Ising model on the honeycomb bilayer, with J₁, J₁′, J₃, J₄ and J₄′

The infinite honeycomb bilayer consists of the integer points (x, y, z) with z = 0 or 1 and x − y not divisible by 3, with metric R² = x² + xy + y² + z². Each site has a spin σ = ±1, and H = Σ J σᵢσⱼ, counting each pair once, with couplings labelled by symmetry class.

class | R² | example | pairs per site
1 | 1 | (1,0,0) to (0,1,0), Δz = 0 | 3/2
1′ | 1 | (1,0,0) to (1,0,1), Δz = ±1 | 1/2
3 | 3 | (2,0,0) to (0,1,0) | 3
4 | 4 | (0,1,0) to (2,0,1), Δz = ±1 | 3
4′ | 4 | (−1,0,0) to (1,0,0), Δz = 0 | 3/2

Bound the ground-state energy per site, E₀, for (J₁, J₁′, J₃, J₄, J₄′) = (−20, 13, 8, −3, −8), (6, −4, 2, 1, 1), (−4, −1, 1, −1, 2) and (10, 9, 10, 8, 3).

With spatial averages C = ⟨σᵢσⱼ⟩, the energy per site is E = (3/2)J₁C₁ + (1/2)J₁′C₁′ + 3J₃C₃ + 3J₄C₄ + (3/2)J₄′C₄′. An inequality that holds in every state of a small cluster can be averaged over all the cluster's symmetry images. That makes it a linear constraint on these moments in any configuration, periodic or not. Below, a, b, c, … are the values on a cluster's sites, in order, and brackets give the classes of their pairs. Each step adds a constraint that the last optimum violates, and minimizes E again. The steps were picked from a wider search, with the final certificate known.

For (−20, 13, 8, −3, −8), E = −30C₁ + (13/2)C₁′ + 24C₃ − 9C₄ − 12C₄′. Term by term, E ≥ −163/2 at the moments (C₁, C₁′, C₃, C₄, C₄′) = (1, −1, −1, 1, 1).
On the triangle a (1,0,0), b (2,0,0), c (0,1,0) [ab, ac in class 1; bc in 3], ⟨(b+c−a)²⟩ = 3 − 4C₁ + 2C₃ ≥ 1, as the sum is odd, so L₁ = 1 − 2C₁ + C₃ ≥ 0. It was −2 at the last optimum; now linear programming gives E ≥ −103/2 at (0, −1, −1, 1, 1).
On the right triangle a (−1,0,0), b (1,0,0), c (0,1,0) [bc in 1; ac in 3; ab in 4′], (a−b+c)² ≥ 1 gives L₂ = 1 − C₁ + C₃ − C₄′ ≥ 0. It was −1; now E ≥ −79/2 at (0, −1, −1, 1, 0).
On (1,−1,0), (0,1,0), (2,0,1) [ab in 3; ac, bc in 4], (a+b−c)² ≥ 1 gives L₃ = 1 + C₃ − 2C₄ ≥ 0. It was −2; now E ≥ −67/2 at (1, −1, 1, 1, 1).
On (2,0,0), (0,1,0), (0,1,1) [bc in 1′; ab in 3; ac in 4], (b+c−a)² ≥ 1 gives L₄ = 1 + C₁′ − C₃ − C₄ ≥ 0. It was −2; now E ≥ −63/2 at (1/3, −1, −1/3, 1/3, 1/3).
On a (1,0,0), b (2,0,0), c (0,1,0), d (2,1,0), e (0,2,0) [ab, ac, bd, ce in 1; ad, ae, bc, de in 3; be, cd in 4′], ⟨(a−b−c+d+e)²⟩ = 5 − 8C₁ + 8C₃ − 4C₄′ ≥ 1, so L₅ = 1 − 2C₁ + 2C₃ − C₄′ ≥ 0. It was −2/3; now E ≥ −47/2 at (1/3, −1, −1/3, 1/3, −1/3).
The certificate is E + 47/2 = 3L₁ + 2L₃ + 5L₄ + 12L₅ + (3/2)(1 + C₁′), in which no term is negative. From above, a search of periodic cells suggests σ = −1 only where y + 2z ≡ 0, 1 mod 4 (16-site cell). Per cell 8 of 24, 8 of 8, 32 of 48, 16 of 48 and 16 of 24 pairs are antiparallel, which matches the optimum, so E₀ = −47/2.
Relative to the ordering energy (a uniformly random configuration’s energy minus this one’s), 47/2, the gap went 247%, 119%, 68%, 43%, 34%, 0, and dropping one constraint reopens it to 9.6% (L₁), 17% (L₃), 43% (L₄) or 34% (L₅). For general couplings the multipliers are (6J₄′ − 3J₁)/4 on L₁, (J₁ + 4J₃ − 4J₄ + 2J₄′)/4 on L₃, (−J₁ − 4J₃ − 2J₄ − 2J₄′)/2 on L₄, −3J₄′/2 on L₅ and (J₁ + J₁′ + 4J₃ + 2J₄ + 2J₄′)/2 on (1 + C₁′). Varying J₃ alone, the proof holds for 29/4 ≤ J₃ ≤ 21/2. Below 29/4 the structure is beaten by σ = +1 everywhere, with moments (1, 1, 1, 1, 1).

For (6, −4, 2, 1, 1), E = 9C₁ − 2C₁′ + 6C₃ + 3C₄ + (3/2)C₄′. With L₁ to L₅, E ≥ −43/2 at (−1, 1, −1, −1, −1).
On the sites of L₁, (a+b+c)² ≥ 1 gives L₆ = 1 + 2C₁ + C₃ ≥ 0. It was −2; now E ≥ −25/2 at (0, 1, −1, −1, −1).
On the sites of L₃, (a+b+c)² ≥ 1 gives L₇ = 1 + C₃ + 2C₄ ≥ 0. It was −2; now E ≥ −19/2 at (−1, 1, 1, −1, −1).
On the sites of L₄, (a−b+c)² ≥ 1 gives L₈ = 1 − C₁′ − C₃ + C₄ ≥ 0. It was −2, but (−1/3, 1, −1/3, −1/3, −1) still reaches −19/2.
On the sites of L₂, (a+b+c)² ≥ 1 gives L₉ = 1 + C₁ + C₃ + C₄′ ≥ 0. It was −2/3; now E ≥ −17/2 at (−1/3, 1, −1/3, −1/3, −1/3).
On the sites of L₅, ⟨(a+b+c+d+e)²⟩ = 5 + 8C₁ + 8C₃ + 4C₄′ ≥ 1, so L₁₀ = 1 + 2C₁ + 2C₃ + C₄′ ≥ 0. It was −2/3; now E ≥ −15/2 at (−1/3, 1, −1/3, −1/3, 1/3).
The certificate is E + 15/2 = 3L₆ + L₇ + L₈ + (3/2)L₁₀ + (1 − C₁′). Take σ = −1 only where 4x − y ≡ 1, 2, 4, 11 mod 12 (16-site cell). Per cell 16 of 24, 0 of 8, 32 of 48, 32 of 48 and 8 of 24 pairs are antiparallel, which matches the optimum, so E₀ = −15/2.
Relative to the ordering energy, 15/2, the gap went 187%, 67%, 27%, 27%, 13%, 0, and dropping one constraint reopens it to 33% (L₆), 13% (L₇), 27% (L₈) or 13% (L₁₀). As C₄ = −1/3 + (1/3)L₇ + (1/3)L₈ − (1/3)(1 − C₁′), any configuration within ε of E₀ has −1/3 − (1/3)ε ≤ C₄ ≤ −1/3 + (1/3)ε.

For (−4, −1, 1, −1, 2), E = −6C₁ − (1/2)C₁′ + 3C₃ − 3C₄ + 3C₄′. With L₁ to L₁₀, E ≥ −19/2 at (1, 1, 1, 1, −1).
On the sites of L₂, (a+b−c)² ≥ 1 gives L₁₁ = 1 − C₁ − C₃ + C₄′ ≥ 0. It was −2; now E ≥ −15/2 at (1/3, 1, −1/3, 1/3, −1).
On the sites of L₄, (a+b−c)² ≥ 1 gives L₁₂ = 1 − C₁′ + C₃ − C₄ ≥ 0. It was −2/3; now E ≥ −43/6 at (1/3, 1/3, −1/3, 1/3, −1).
On a (1,−1,0), b (2,0,0), c (0,1,0), d (2,0,1), e (0,1,1) [bd, ce in 1′; ab, ac, bc, de in 3; ad, ae, be, cd in 4], ⟨(a+b+c−d−e)²⟩ = 5 − 4C₁′ + 8C₃ − 8C₄ ≥ 1, so L₁₃ = 1 − C₁′ + 2C₃ − 2C₄ ≥ 0. It was −2/3; now E ≥ −41/6 at (1/3, −1/3, −1/3, 1/3, −1).
On a (1,−1,0), b (1,0,0), c (2,0,0), d (0,1,0), e (1,0,1), f (2,0,1), g (0,1,1), add these lines, whose means follow the arrows:
  −8(ab + bc + bd) → −24C₁
  2be − 3(cf + dg) → −4C₁′
  8(ac + ad + cd) → 24C₃
  −3(af + ag + cg + df) → −12C₄
  3(bf + bg) − 2(ae + ce + de) → 0, in a further class 2, with R² = 2
Over 2⁷ states the least sum is −16, so L₁₄ = 4 − 6C₁ − C₁′ + 6C₃ − 3C₄ ≥ 0. It was −2/3; now E ≥ −13/2 at (1/3, −1, −1/3, 1/3, −1).
The certificate is E + 13/2 = (3/4)L₁ + (3/4)L₃ + (3/2)L₁₁ + (1/2)L₁₄ + (3/2)(1 + C₄′). Take σ = −1 only where x − y + 2z ≡ 0, 1, 2 mod 6 (8-site cell). Per cell 4 of 12, 4 of 4, 16 of 24, 8 of 24 and 12 of 12 pairs are antiparallel, which matches the optimum, so E₀ = −13/2.
Relative to the ordering energy, 13/2, the gap went 46%, 15%, 10%, 5.1%, 0, and dropping one constraint reopens it to 1.6% (L₃), 46% (L₁₁) or 5.1% (L₁₄). Dropping just L₁ costs nothing. For general couplings the multipliers are (7J₁′ + 4J₃ + 2J₄ − 2J₁)/4 on L₁, (3J₁′ − 6J₄)/4 on L₃, (−J₁ − J₁′ − 4J₃ − 2J₄)/2 on L₁₁, −J₁′/2 on L₁₄ and (J₁ + J₁′ + 4J₃ + 2J₄ + 3J₄′)/2 on (1 + C₄′). Varying J₄′ alone, the proof holds for J₄′ ≥ 1. Below 1 the structure is beaten by σ = +1 everywhere, with moments (1, 1, 1, 1, 1).

For (10, 9, 10, 8, 3), E = 15C₁ + (9/2)C₁′ + 30C₃ + 24C₄ + (9/2)C₄′. With L₁ to L₁₄, E ≥ −27 at (−1/4, −1, −1/2, −1/4, 1/2).
On (1,−1,0), (2,0,0), (0,1,0) [all pairs in class 3], (a+b+c)² ≥ 1 gives L₁₅ = 1 + 3C₃ ≥ 0. It was −1/2; now E ≥ −26 at (−1/3, −1, −1/3, −1/3, 1/3).
On the sites of L₄, (a+b+c)² ≥ 1 gives L₁₆ = 1 + C₁′ + C₃ + C₄ ≥ 0. It was −2/3; now E ≥ −23 at (−1/3, −1/3, −1/3, −1/3, 1/3).
On the sites of L₁₃, ⟨(a+b+c+d+e)²⟩ = 5 + 4C₁′ + 8C₃ + 8C₄ ≥ 1, so L₁₇ = 1 + C₁′ + 2C₃ + 2C₄ ≥ 0. It was −2/3; now E ≥ −20 at (−1/3, 1/3, −1/3, −1/3, 1/3).
On a (1,−1,0), b (1,0,0), c (2,0,0), d (0,1,0), e (1,−1,1), f (1,0,1), g (2,0,1), k (0,1,1), add:
  2(ab + bc + bd + ef + fg + fk) → 12C₁
  2(ae + cg + dk) − 2bf → 4C₁′
  3(ac + ad + cd + eg + ek + gk) → 18C₃
  2(ag + ak + ce + ck + de + dg) → 12C₄
Over 2⁸ states the least sum is −10, so L₁₈ = 5 + 6C₁ + 2C₁′ + 9C₃ + 6C₄ ≥ 0. It was −4/3; now E ≥ −56/3 at (−1/9, 1/3, −1/3, −1/3, −1/9).
The certificate is E + 56/3 = (13/2)L₇ + (9/2)L₁₀ + (1/6)L₁₅ + (5/2)L₁₇ + L₁₈. Take σ = −1 only at (1,0,0), (0,1,0), (2,1,0), (2,0,1), (0,1,1), (2,1,1), with periods (3,0,0), (0,3,0) (12-site cell). Per cell 10 of 18, 2 of 6, 24 of 36, 24 of 36 and 10 of 18 pairs are antiparallel, which matches the optimum, so E₀ = −56/3.
Relative to the ordering energy, 56/3, the gap went 45%, 39%, 23%, 7.1%, 0, and dropping one constraint reopens it to 15% (L₇), 11% (L₁₀), 0.45% (L₁₅), 8.9% (L₁₇) or 7.1% (L₁₈). The simpler choice of σ = −1 only where x − y + z ≡ 2 mod 3 (4-site cell) has moments (−1, −1, 1, −1, −1), so the certificate's nonzero term is L₁₅ = 4, and it lies (1/6)·4 = 2/3 above the lower bound.

The searches whose results were kept took 0.9 s.